Sums of squares for a spin-½ chain with XXZ, ZXX, YY and Z terms

Each site n ∈ ℤ has a spin ½, with Pauli matrices Xₙ, Yₙ, Zₙ, and

H = Σₙ [XₙXₙ₊₁Zₙ₊₂ + ZₙXₙ₊₁Xₙ₊₂ − 0.5 YₙYₙ₊₁ + 1.5 Zₙ].

Bound the ground-state energy per site, e, by writing H as a constant plus squares.

Bounds are rounded outwards (lower ones down, upper ones up), but values after ≈ are rounded to the nearest. Gaps come from the printed numbers.

Term by term, e ≥ −4. Anticommuting terms do better, with a term shared among its translates where that helps: (Z₁X₂X₃ − 0.5Y₃Y₄ + 1.5Z₃)² = 3.5 and ((1/3)X₁X₂Z₃ + (1/3)X₂X₃Z₄ + (1/3)X₃X₄Z₅)² = 1/3, so e ≥ −√3.5 − √(1/3) ≥ −2.449.

A square A†A has a nonnegative mean, and a Pauli string's lies in [−1, 1]. Write ≃ for equality once summed over translates.
A = 3 + 2Z₂ − Y₁Y₂ + 2X₂X₃Z₄ has A†A = 18 + 12Z₂ − 6Y₁Y₂ + 12X₂X₃Z₄ ≃ 18 + 12Z₁ − 6Y₁Y₂ + 12X₁X₂Z₃.
B = 5 + 3Z₃ + 3Z₁X₂X₃ + 3Z₂X₃X₄ has B†B = 52 + 30Z₃ + 30Z₁X₂X₃ + 30Z₂X₃X₄ ≃ 52 + 30Z₁ + 60Z₁X₂X₃.
The summand of H is then ≃ (1/12) A†A + (1/60) B†B − 71/30, so e ≥ −71/30 ≈ −2.3667.

A better choice:
C = 3X₁ − 4iY₁ − 3X₂ + 4iY₂ has C†C = 50 + 24Z₁ + 24Z₂ − 18X₁X₂ − 32Y₁Y₂ ≃ 50 + 48Z₁ − 18X₁X₂ − 32Y₁Y₂.
D = 10 + 5Z₃ + 5Z₁X₂X₃ + 5Z₂X₃X₄ + 4Z₃X₄X₅ has D†D = 191 + 100Z₃ + 40X₄X₅ + 100Z₁X₂X₃ + 100Z₂X₃X₄ + 80Z₃X₄X₅ ≃ 191 + 100Z₁ + 40X₁X₂ + 280Z₁X₂X₃.
E = 8 + 4Z₃ + 3X₁X₂Z₃ + 4X₂X₃Z₄ + 4X₃X₄Z₅ has E†E = 121 + 64Z₃ + 24X₁X₂ + 48X₁X₂Z₃ + 64X₂X₃Z₄ + 64X₃X₄Z₅ ≃ 121 + 64Z₁ + 24X₁X₂ + 176X₁X₂Z₃.
The summand of H is then ≃ 0.0156 C†C + 0.00357 D†D + 0.0057 E†E − 2.15157 + 0.0294 Z₁ + 0.0012 X₁X₂ − 0.0008 Y₁Y₂ − 0.0032 X₁X₂Z₃ + 0.0004 Z₁X₂X₃, so e ≥ −2.18657, after subtracting the sizes of the leftover strings.

A better choice:
F = 11 + 8Z₂ + 4Z₃ + 4iY₁X₂ + 4X₁X₂Z₃ + 6X₂X₃Z₄ has F†F = 269 + 176Z₂ + 88Z₃ + 32X₁X₂ − 64Y₁Y₂ + 64Z₂Z₃ − 32Z₁Z₃ + 88X₁X₂Z₃ + 132X₂X₃Z₄ ≃ 269 + 264Z₁ + 32X₁X₂ − 64Y₁Y₂ + 64Z₁Z₂ − 32Z₁Z₃ + 220X₁X₂Z₃.
G = 3 + Z₃ + 2Z₁X₂X₃ + 2Z₂X₃X₄ + Z₃X₄X₅ has G†G = 19 + 6Z₃ + 2X₄X₅ + 12Z₁X₂X₃ + 12Z₂X₃X₄ + 6Z₃X₄X₅ ≃ 19 + 6Z₁ + 2X₁X₂ + 30Z₁X₂X₃.
J = 2 + 3Z₁ − Z₂ + Z₃ + 2iX₁Y₂ − 2iY₁X₂ + X₁X₂Z₃ has J†J = 24 + 12Z₁ − 4Z₂ + 4Z₃ − 14X₁X₂ − 16Y₁Y₂ − 14Z₁Z₂ − 6Z₂Z₃ + 10Z₁Z₃ + 4X₁X₂Z₃ ≃ 24 + 12Z₁ − 14X₁X₂ − 16Y₁Y₂ − 20Z₁Z₂ + 10Z₁Z₃ + 4X₁X₂Z₃.
The summand of H is then ≃ 0.0043 F†F + 0.0333 G†G + 0.0137 J†J − 2.1182 + 0.0006 Z₁ − 0.0124 X₁X₂ − 0.0056 Y₁Y₂ − 0.0012 Z₁Z₂ + 0.0006 Z₁Z₃ − 0.0008 X₁X₂Z₃ + 0.001 Z₁X₂X₃, so e ≥ −2.1404, after subtracting the sizes of the leftover strings.

Matrix-product states of bond dimension χ give e ≤ −1.856 (χ = 2), −1.900 (χ = 4) and −1.901 (χ = 8 to 32). From its unrounded means, the best has ⟨F†F⟩ = 19, ⟨G†G⟩ = 3.27 and ⟨J†J⟩ = 2.4. With their weights these contribute 0.082 + 0.109 + 0.033 = 0.224 to its excess of about 0.239 over −2.1404, and the leftover strings the rest. The best product state found has −1.782, which puts the correlation energy at about 0.119. Gaps to −1.901 below are fractions of that.

A semidefinite program finds the best squares built from all strings, of limited length, in a window of sites, with leftover terms of H bounded by their size:

most factors | most sites spanned | window | strings | e ≥ | gap | time
1 | 1 | 4 | 13 | −3.545 | 14× | 0.01 s
1 | 1 | 12 | 37 | −3.543 | 14× | 0.02 s
2 | 2 | 4 | 40 | −2.131 | 193% | 0.02 s
2 | 2 | 10 | 112 | −2.038 | 115% | 0.09 s
2 | 3 | 6 | 100 | −1.954 | 45% | 0.09 s
3 | 3 | 4 | 112 | −2.024 | 103% | 0.06 s
3 | 3 | 6 | 208 | −1.924 | 19% | 0.5 s
2 | 3 | 10 | 184 | −1.943 | 35% | 0.4 s
3 | 3 | 8 | 304 | −1.918 | 14% | 3 s
3 | 4 | 6 | 397 | −1.920 | 16% | 3 s

So −1.918 ≤ e ≤ −1.901. The lower bound comes from the row (3, 3, 8), by a separate certificate that is not printed.

uncertified mean | best row's optimum | trial state
XₙXₙ₊₁Zₙ₊₂ | −0.445 | −0.430
ZₙXₙ₊₁Xₙ₊₂ | −0.445 | −0.430
YₙYₙ₊₁ | 0.354 | 0.276
Zₙ | −0.567 | −0.602
XₙXₙ₊₁ | 0.381 | 0.392
ZₙZₙ₊₁ | 0.193 | 0.276
ZₙZₙ₊₂ | 0.209 | 0.279